Ising model on the Shastry–Sutherland lattice, with J₁, J₂, J₄, J₅ and h

The infinite Shastry–Sutherland lattice has sites (1,−2), (−2,−1), (2,1), (−1,2), repeated with periods (6,0) and (0,6), with metric R² = x² + y². Each site has a spin σ = ±1, and H = Σ J σᵢσⱼ − Σ h σᵢ, counting each pair once, with couplings labelled by symmetry class.

class | R² | example | pairs per site
1 | 8 | (4,−1) to (2,1) | 1/2
2 | 10 | (2,1) to (−1,2) | 2
4 | 32 | (1,−2) to (5,2) | 1/2
5 | 34 | (1,−2) to (−4,1) | 2

Bound the ground-state energy per site, E₀, for (J₁, J₂, J₄, J₅, h) = (−4, 2, 1, 1, 12), (3, 2, −1, −1, 1), (8, −3, −1, 3, 1), (4, 1, 1, −4, 1), (3, 2, 1, −2, 3), (3, 1, −1, 1, 6), (3, 1, 1, 1, 3), (6, −1, −1, −1, 1) and (−8, 8, −4, −4, 19).

With spatial averages M = ⟨σ⟩ and C = ⟨σᵢσⱼ⟩, the energy per site is E = (1/2)J₁C₁ + 2J₂C₂ + (1/2)J₄C₄ + 2J₅C₅ − hM. An inequality that holds in every state of a small cluster can be averaged over all the cluster's symmetry images. That makes it a linear constraint on these moments in any configuration, periodic or not. Below, a, b, c, … are the values on a cluster's sites, in order, and brackets give the classes of their pairs. Each step adds a constraint that the last optimum violates, and minimizes E again. The steps were picked from a wider search, with the final certificate known.

For (−4, 2, 1, 1, 12), E = −12M − 2C₁ + 4C₂ + (1/2)C₄ + 2C₅. Term by term, E ≥ −41/2 at the moments (M, C₁, C₂, C₄, C₅) = (1, 1, −1, −1, −1).
On the pair a (2,1), b (−1,2) [in class 2], L₁ = ⟨(1−a)(1−b)⟩ = 1 − 2M + C₂ ≥ 0. It was −2 at the last optimum; now linear programming gives E ≥ −25/2 at (1, 1, 1, −1, −1).
On (1,−2), (−4,1) [in class 5], L₂ = ⟨(1−a)(1−b)⟩ = 1 − 2M + C₅ ≥ 0. It was −2; now E ≥ −17/2 at (1, 1, 1, −1, 1).
On (1,−2), (5,2) [in class 4], L₃ = ⟨(1−a)(1−b)⟩ = 1 − 2M + C₄ ≥ 0. It was −2, but (0, 1, −1, −1, −1) still reaches −17/2.
On the triangle a (1,−2), b (2,1), c (5,2) [ab, bc in class 2; ac in 4], ⟨(a+b+c)²⟩ = 3 + 4C₂ + 2C₄ ≥ 1, as the sum is odd, so L₄ = 1 + 2C₂ + C₄ ≥ 0. It was −2; now E ≥ −49/6 at (1/3, 1, −1/3, −1/3, −1/3).
The certificate is E + 49/6 = (11/3)L₁ + 2L₂ + (1/3)L₃ + (1/6)L₄ + 2(1 − C₁), in which no term is negative. From above, a search of periodic cells suggests σ = −1 only where y ≡ 1, 8 mod 9 (12-site cell). Per cell 0 of 6, 16 of 24, 4 of 6 and 16 of 24 pairs are antiparallel, which matches the optimum, so E₀ = −49/6.
Relative to the ordering energy (a uniformly random configuration’s energy minus this one’s), 49/6, the gap went 151%, 53%, 4.1%, 4.1%, 0, and dropping one constraint reopens it to 90% (L₁), 41% (L₂), 4.1% (L₃) or 4.1% (L₄). For general couplings the multipliers are (2J₂ − J₄ − 4J₅ + h)/3 on L₁, 2J₅ on L₂, (2J₄ + h − 4J₂ − 4J₅)/6 on L₃, (4J₂ + J₄ + 4J₅ − h)/6 on L₄ and −J₁/2 on (1 − C₁). Varying h alone, the proof holds for 10 ≤ h ≤ 13. Below 10 the structure is beaten by σ = −1 only where x ≡ 1 mod 2 (4-site cell), with moments (0, 1, −1, 1, −1). Above 13 it is beaten by σ = +1 everywhere, with moments (1, 1, 1, 1, 1).

For (3, 2, −1, −1, 1), E = −M + (3/2)C₁ + 4C₂ − (1/2)C₄ − 2C₅. With L₁ to L₄, E ≥ −8 at (0, −1, −1, 1, 1).
On (2,1), (−1,2), (1,4) [bc in 1; ab, ac in 2], (a+b+c)² ≥ 1 gives L₅ = 1 + C₁ + 2C₂ ≥ 0. It was −2; now E ≥ −5 at (0, 1, −1, 1, 1).
On (4,−1), (2,1), (−1,2) [ab in 1; bc in 2; ac in 5], (b+c−a)² ≥ 1 gives L₆ = 1 − C₁ + C₂ − C₅ ≥ 0. It was −2; now E ≥ −14/3 at (1/3, −1/3, −1/3, 1, 1).
On (4,−1), (−1,2), (1,4) [bc in 1; ab, ac in 5], (b+c−a)² ≥ 1 gives L₇ = 1 + C₁ − 2C₅ ≥ 0. It was −4/3; now E ≥ −15/4 at (1/4, 0, −1/2, 1, 1/2).
On a (4,−1), b (2,1), c (−1,2), d (1,4) [ab, cd in 1; bc, bd in 2; ac, ad in 5], ⟨(b+c+d−a−1)²⟩ = 5 − 4M + 4C₂ − 4C₅ ≥ 1, so L₈ = 1 − M + C₂ − C₅ ≥ 0. It was −1/4; now E ≥ −7/2 at (0, 0, −1/2, 1, 1/2).
The certificate is E + 7/2 = (11/8)L₅ + (1/4)L₆ + (3/8)L₇ + L₈ + (1/2)(1 − C₄). Take σ = −1 only where x − y ≡ 1, 3 mod 8 (16-site cell). Per cell 4 of 8, 24 of 32, 0 of 8 and 8 of 32 pairs are antiparallel, which matches the optimum, so E₀ = −7/2.
Relative to the ordering energy, 7/2, the gap went 129%, 43%, 33%, 7.1%, 0, and dropping one constraint reopens it to 71% (L₅), 14% (L₆), 14% (L₇) or 7.1% (L₈). As C₅ = 1/2 + (1/8)L₅ − (1/4)L₆ − (3/8)L₇, any configuration within ε of E₀ has 1/2 − ε ≤ C₅ ≤ 1/2 + (1/11)ε.

For (8, −3, −1, 3, 1), E = −M + 4C₁ − 6C₂ − (1/2)C₄ + 6C₅. With L₁ to L₈, E ≥ −33/2 at (0, −1, 1, 1, −1).
On the sites of L₅, (b+c−a)² ≥ 1 gives L₉ = 1 + C₁ − 2C₂ ≥ 0. It was −2; now E ≥ −21/2 at (0, −1, 0, 1, −1).
On the sites of L₇, (a+b+c)² ≥ 1 gives L₁₀ = 1 + C₁ + 2C₅ ≥ 0. It was −2; now E ≥ −17/2 at (0, 1, 1, 1, −1).
On the sites of L₆, (a−b+c)² ≥ 1 gives L₁₁ = 1 − C₁ − C₂ + C₅ ≥ 0. It was −2; now E ≥ −27/4 at (1/4, 0, 1/2, 1, −1/2).
On the sites of L₈, ⟨(a−b+c+d−1)²⟩ = 5 − 4M − 4C₂ + 4C₅ ≥ 1, so L₁₂ = 1 − M − C₂ + C₅ ≥ 0. It was −1/4; now E ≥ −13/2 at (0, 0, 1/2, 1, −1/2).
The certificate is E + 13/2 = (9/4)L₉ + (9/4)L₁₀ + (1/2)L₁₁ + L₁₂ + (1/2)(1 − C₄). Take σ = −1 only where 3x + y ≡ 1, 3 mod 8 (16-site cell). Per cell 4 of 8, 8 of 32, 0 of 8 and 24 of 32 pairs are antiparallel, which matches the optimum, so E₀ = −13/2.
Relative to the ordering energy, 13/2, the gap went 154%, 62%, 31%, 3.8%, 0, and dropping one constraint reopens it to 62% (L₉), 62% (L₁₀), 15% (L₁₁) or 3.8% (L₁₂). The simpler choice of σ = −1 only where y ≡ 1, 2, 10, 11 mod 12 (8-site cell) has moments (0, 0, 1/2, 0, −1/2), so the certificate's nonzero term is 1 − C₄ = 1, and it lies (1/2)·1 = 1/2 above the lower bound.

For (4, 1, 1, −4, 1), E = −M + 2C₁ + 2C₂ + (1/2)C₄ − 8C₅. With L₁ to L₁₂, E ≥ −53/10 at (1/5, 1/5, −1/5, −3/5, 3/5).
The certificate is E + 53/10 = (3/10)L₃ + (1/5)L₄ + (6/5)L₆ + (16/5)L₇ + (2/5)L₈. Take σ = −1 only where y ≡ 0, 2 mod 5 (20-site cell). Per cell 4 of 10, 24 of 40, 8 of 10 and 8 of 40 pairs are antiparallel, which matches the optimum, so E₀ = −53/10.
Relative to the ordering energy, 53/10, dropping one constraint reopens the gap to 3.8% (L₃), 3.8% (L₄), 23% (L₆), 98% (L₇) or 1.7% (L₈). For general couplings the multipliers are (3J₄ + 2h − J₁ − 6J₂ − 2J₅)/10 on L₃, (J₁ + 6J₂ + 2J₄ + 2J₅ − 2h)/10 on L₄, (J₄ − 2J₁ − 2J₂ − 4J₅ − h)/5 on L₆, (J₁ − 4J₂ + 2J₄ − 8J₅ − 2h)/10 on L₇ and (J₁ + 6J₂ − 3J₄ + 2J₅ + 3h)/5 on L₈. Varying J₄ alone, the proof holds for 0 ≤ J₄ ≤ 5/3. Below 0 the structure is beaten by σ = −1 only where x − y ≡ 1, 3 mod 8 (16-site cell), with moments (0, 0, −1/2, 1, 1/2).

For (3, 2, 1, −2, 3), E = −3M + (3/2)C₁ + 4C₂ + (1/2)C₄ − 4C₅. With L₁ to L₁₂, E ≥ −13/3 at (1/3, −1/3, −1/3, −1/3, 1/3).
On the rhombus a (1,−2), b (4,−1), c (2,1), d (5,2) [bc in 1; ab, ac, bd, cd in 2; ad in 4], ⟨(a+b+c+d−1)²⟩ = 5 − 8M + 2C₁ + 8C₂ + 2C₄ ≥ 1, so L₁₃ = 2 − 4M + C₁ + 4C₂ + C₄ ≥ 0. It was −4/3; now E ≥ −4 at (0, 0, −1/2, 0, 1/2).
The certificate is E + 4 = (1/4)L₅ + (1/2)L₆ + (5/4)L₇ + L₈ + (1/2)L₁₃. Take σ = −1 only where y ≡ 1, 4, 8, 11 mod 12 (8-site cell). Per cell 2 of 4, 12 of 16, 2 of 4 and 4 of 16 pairs are antiparallel, which matches the optimum, so E₀ = −4.
Relative to the ordering energy, 4, the gap went 8.3%, 0, and dropping one constraint reopens it to 8.3% (L₅), 50% (L₇), 6.3% (L₈) or 8.3% (L₁₃). Dropping just L₆ costs nothing. The simpler choice of σ = −1 only where y ≡ 2 mod 3 (4-site cell) has moments (0, −1, 0, −1, 0), so the certificate's nonzero terms are L₆ = 2 and L₈ = 1, and it lies (1/2)·2 + 1 = 2 above the lower bound.

For (3, 1, −1, 1, 6), E = −6M + (3/2)C₁ + 2C₂ − (1/2)C₄ + 2C₅. With L₁ to L₁₃, E ≥ −5 at (1/2, −1, 0, 1, 0).
On (4,−1), (2,1) [in class 1], L₁₄ = ⟨(1−a)(1−b)⟩ = 1 − 2M + C₁ ≥ 0. It was −1; now E ≥ −13/3 at (1/3, −1/3, −1/3, 1, −1/3).
On the sites of L₈, ⟨(a+b+c+d−1)²⟩ = 5 − 8M + 4C₁ + 4C₂ + 4C₅ ≥ 1, so L₁₅ = 1 − 2M + C₁ + C₂ + C₅ ≥ 0. It was −2/3; now E ≥ −7/2 at (1/2, 0, 0, 1, 0).
The certificate is E + 7/2 = (3/4)L₁ + (3/4)L₂ + (1/4)L₁₄ + (5/4)L₁₅ + (1/2)(1 − C₄). Take σ = −1 only where y ≡ 0 mod 4 (8-site cell). Per cell 2 of 4, 8 of 16, 0 of 4 and 8 of 16 pairs are antiparallel, which matches the optimum, so E₀ = −7/2.
Relative to the ordering energy, 7/2, the gap went 43%, 24%, 0, and dropping one constraint reopens it to 8.6% (L₁), 8.6% (L₂), 4.8% (L₁₄) or 24% (L₁₅). As C₅ = −(1/2)L₁ + (1/2)L₂ − (1/2)L₁₄ + (1/2)L₁₅, any configuration within ε of E₀ has −2ε ≤ C₅ ≤ (2/3)ε.

For (3, 1, 1, 1, 3), E = −3M + (3/2)C₁ + 2C₂ + (1/2)C₄ + 2C₅. With L₁ to L₁₅, E ≥ −11/5 at (1/5, 1/5, −1/5, −3/5, −3/5).
The certificate is E + 11/5 = (1/5)L₂ + (1/10)L₃ + (7/10)L₁₀ + (2/5)L₁₃ + (2/5)L₁₅. Take σ = −1 only where y ≡ 1, 2, 8, 10 mod 15 (20-site cell). Per cell 4 of 10, 24 of 40, 8 of 10 and 32 of 40 pairs are antiparallel, which matches the optimum, so E₀ = −11/5.
Relative to the ordering energy, 11/5, dropping one constraint reopens the gap to 2.3% (L₂), 2.3% (L₃), 14% (L₁₀) or 6.1% (L₁₅). Dropping just L₁₃ costs nothing. For general couplings the multipliers are (2J₂ + 6J₅ + h − 3J₁ − J₄)/5 on L₂, (2J₁ − 8J₂ + 4J₄ − 4J₅ + h)/10 on L₃, (4J₂ + 3J₄ + 12J₅ − J₁ − 3h)/10 on L₁₀, (8J₂ + J₄ + 4J₅ − 2J₁ − h)/10 on L₁₃ and (4J₁ − 6J₂ − 2J₄ − 8J₅ + 2h)/5 on L₁₅. Varying h alone, the proof holds for 2 ≤ h ≤ 16/3. Below 2 the structure is beaten by σ = −1 only where x ≡ 1 mod 2 (4-site cell), with moments (0, 1, −1, 1, −1). Above 16/3 it is beaten by σ = −1 only where x + y ≡ 1 mod 3 (4-site cell), with moments (1/2, 0, 0, 0, 0).

For (6, −1, −1, −1, 1), E = −M + 3C₁ − 2C₂ − (1/2)C₄ − 2C₅. With L₁ to L₁₅, E ≥ −7/2 at (0, −1, 0, 1, 0).
The certificate is E + 7/2 = L₇ + L₉ + (1/2)L₁₄ + (1/2)(1 + C₁) + (1/2)(1 − C₄). Take σ = −1 only where y ≡ 0, 1 mod 4 (8-site cell). Per cell 4 of 4, 8 of 16, 0 of 4 and 8 of 16 pairs are antiparallel, which matches the optimum, so E₀ = −7/2.
Relative to the ordering energy, 7/2, dropping one constraint reopens the gap to 57% (L₇) or 57% (L₉). Dropping just L₁₄ costs nothing. As C₅ = −(1/2)L₇ + (1/2)(1 + C₁), any configuration within ε of E₀ has −(1/2)ε ≤ C₅ ≤ ε.

For (−8, 8, −4, −4, 19), E = −19M − 4C₁ + 16C₂ − 2C₄ − 8C₅. With L₁ to L₁₅, E ≥ −89/5 at (1/5, 1/5, −3/5, 1, 1/5).
On (−2,−1), (2,1), (1,4) [bc in 2; ab in a further class 3, with R² = 20; ac in 5], (b+c−a)² ≥ 1 gives 1 + C₂ − C₅ − C₃ ≥ 0. On the square a (1,−2), b (−2,−1), c (2,1), d (−1,2) [ab, ac, bd, cd in 2; ad, bc in 3], ⟨(a+b+c+d−1)²⟩ = 5 − 8M + 8C₂ + 4C₃ ≥ 1, so 1 − 2M + 2C₂ + C₃ ≥ 0. Adding these two cancels C₃ and leaves L₁₆ = 2 − 2M + 3C₂ − C₅ ≥ 0. It was −2/5; now E ≥ −53/3 at (1/3, 1/3, −1/3, 1, 1/3).
On a (1,−2), b (−2,−1), c (4,−1), d (2,1), e (−1,2), f (1,4), g (−2,5), add these lines, whose means follow the arrows:
  −d − 2g − 3(a + b + e) → −12M
  −2cd → −2C₁
  3(ab + be) + 2(ac + df + eg) + ad + de → 14C₂
  −2dg → −2C₄
  −2(bf + ce + cf) → −6C₅
  ae − bd → 0, in class 3
  2bg − 2af → 0, in a further class 6, with R² = 36
Over 2⁷ states the least sum is −12, so L₁₇ = 6 − 6M − C₁ + 7C₂ − C₄ − 3C₅ ≥ 0. It was −2/3; now E ≥ −35/2 at (1/2, 1/2, 0, 1, 1/2).
The certificate is E + 35/2 = 7L₁ + (15/4)L₆ + (7/2)L₈ + (1/4)L₁₇ + (7/4)(1 − C₄). Take σ = −1 only where x − y ≡ 1 mod 8 (16-site cell). Per cell 2 of 8, 16 of 32, 0 of 8 and 8 of 32 pairs are antiparallel, which matches the optimum, so E₀ = −35/2.
Relative to the ordering energy, 35/2, the gap went 1.7%, 0.95%, 0, and dropping one constraint reopens it to 10% (L₁), 8.6% (L₆), 2.9% (L₈) or 0.95% (L₁₇). The simpler choice of σ = +1 everywhere has moments (1, 1, 1, 1, 1), so the certificate's nonzero term is L₁₇ = 2, and it lies (1/4)·2 = 1/2 above the lower bound.

The searches whose results were kept took 0.7 s.